Bounds on the charge gap of an acyclic C₁₂H₁₄ non-Kekulé diradical in the Hubbard model

The molecule is C₁₂H₁₄, with the SMILES [CH2]C(=C)C=C(C([CH2])=C)C(=C)C=C. Its 12 carbons, numbered in that order, have one π orbital each, and the 11 bonds are 1–2–3, 4–5–6–7, 9–10, 11–12, 2–4, 5–9, 6–8 and 9–11. The Hamiltonian is H = −t Σ hᵢⱼ + U Σ nᵢ↑nᵢ↓, where hᵢⱼ = Σσ (c†ᵢσ cⱼσ + h.c.) hops along a bond. Here t = 1 and U = 8, so energies are in units of t.

E(N) is the lowest energy of this finite lattice model with N π electrons and any spin. We bound Δ = E(13) + E(11) − 2E(12), the model's ionization energy less its electron affinity.

Bounds are rounded outwards (lower ones down, upper ones up). Differences and percentages come from the printed numbers.

The Hückel levels are ±2.234, ±1.701, ±1.517, ±0.788, ±0.440 and 0 (twice), so 12 free electrons leave an open shell, with two in the two orbitals at 0. The graph is bipartite, so particle–hole symmetry gives E(13) = E(11) + 8.

energy | N = 11 | N = 12 | N = 13 | second difference
free electrons | −13.360 | −13.360 | −13.360 | 0.000
least interaction energy | 0 | 0 | 8 | 8
best determinant found (upper bounds) | −3.748 | −2.695 | 4.252 | 5.894
Lanczos vector (upper bounds) | −5.126 | −3.532 | 2.874 | 4.812

The Lanczos vectors have spins 3/2, 0 and 3/2. To prove Δ > 0, lower bounds on E(11) and E(13) must add up to more than 2×(−3.532) = −7.064. For each N we minimize ⟨H⟩ over moments for which ⟨A†B⟩ is a positive semidefinite matrix and ⟨A†(Σnᵢ − N)⟩ = 0, averaging over the four permutations of the atoms that preserve H, and verify the dual solution in interval arithmetic. For N = 11 and 13 every multiplet has a member with total Sᶻ = ½, so that is fixed too. Rung 0 draws A and B from 1, cᵢσ, nᵢ, nᵢ↑nᵢ↓, cᵢ↑cᵢ↓ and the spins Sᵢ, and each later rung adds a family, all together with adjoints, spin-rotated images and i ↔ j.

rung | added | most moments | seconds | E(11) ≥ | E(12) ≥ | E(13) ≥ | Δ ≥ | Δ ≤
0 | – | 635 | 1.2 | −13.361 | −13.361 | −5.361 | −11.658 | 24.470
1 | nᵢ↓cᵢ↑ on the 12 atoms | 913 | 1.9 | −6.866 | −4.664 | 1.134 | 1.332 | 7.076
2 | Sᶻᵢcⱼ↑ + S⁻ᵢcⱼ↓ on the 11 bonds | 1817 | 8.9 | −5.961 | −3.990 | 2.039 | 3.142 | 5.728
3 | Sᶻᵢcₖ↑ + S⁻ᵢcₖ↓ on the 14 pairs i, k two bonds apart | 3718 | 43 | −5.699 | −3.654 | 2.301 | 3.666 | 5.056
4 | Sᵢ×Sⱼ on the 11 bonds | 3846 | 49 | −5.699 | −3.649 | 2.301 | 3.666 | 5.046

Rung 1 is the first to prove Δ > 0. By the last, 12 electrons are favoured over both 11 and 13 for every chemical potential between −3.532 + 5.699 = 2.167 and 2.301 + 3.532 = 5.833. Rung 2 shows that the determinants' 5.894 is too high. The last brackets on the three energies are 0.573, 0.117 and 0.573 wide, which makes that on Δ 1.380 wide, or 29% of the trial states' |Δ|.

Rung 2 gives these bounds when it is told less about the sector.

rung 2 with | E(11) ≥ | E(12) ≥ | E(13) ≥ | Δ ≥ | Δ ≤
no condition on Sᶻ | −5.979 | −3.990 | 2.021 | 3.106 | 5.728
only ⟨Σnᵢ⟩ = N | −5.979 | −3.990 | 2.021 | 3.106 | 5.728

These are some of the last rung's uncertified moments, with the symmetry-averaged trial states' in brackets.

moment | N = 11 | N = 12 | N = 13
⟨n₁⟩ | 0.950 (0.969) | 1.000 (1.000) | 1.050 (1.031)
⟨n₂⟩ | 0.893 (0.907) | 1.000 (1.000) | 1.107 (1.093)
⟨n₄⟩ | 0.878 (0.838) | 1.000 (1.000) | 1.122 (1.162)
⟨n₅⟩ | 0.831 (0.756) | 1.000 (1.000) | 1.169 (1.244)
⟨n₆⟩ | 0.891 (0.891) | 1.000 (1.000) | 1.109 (1.109)
⟨n₇⟩ | 0.950 (0.962) | 1.000 (1.000) | 1.050 (1.038)
⟨n₉⟩ | 0.870 (0.863) | 1.000 (1.000) | 1.131 (1.137)
Σ⟨nᵢ↑nᵢ↓⟩ | 0.304 (0.317) | 0.407 (0.393) | 1.304 (1.317)

For other values of U rung 2 gives:

U | E(11) | E(12) | E(13) | Δ ≥ | trial Δ | Δ ≤
1 | [−11.281, −11.119] | [−10.984, −10.874] | [−10.281, −10.119] | 0.186 | 0.510 | 0.730
2 | [−9.796, −9.373] | [−9.128, −8.885] | [−7.796, −7.373] | 0.178 | 1.024 | 1.510
4 | [−7.864, −7.198] | [−6.573, −6.138] | [−3.864, −3.198] | 0.548 | 1.880 | 2.750
16 | [−4.597, −3.750] | [−2.137, −1.842] | [11.403, 12.250] | 10.490 | 12.184 | 12.774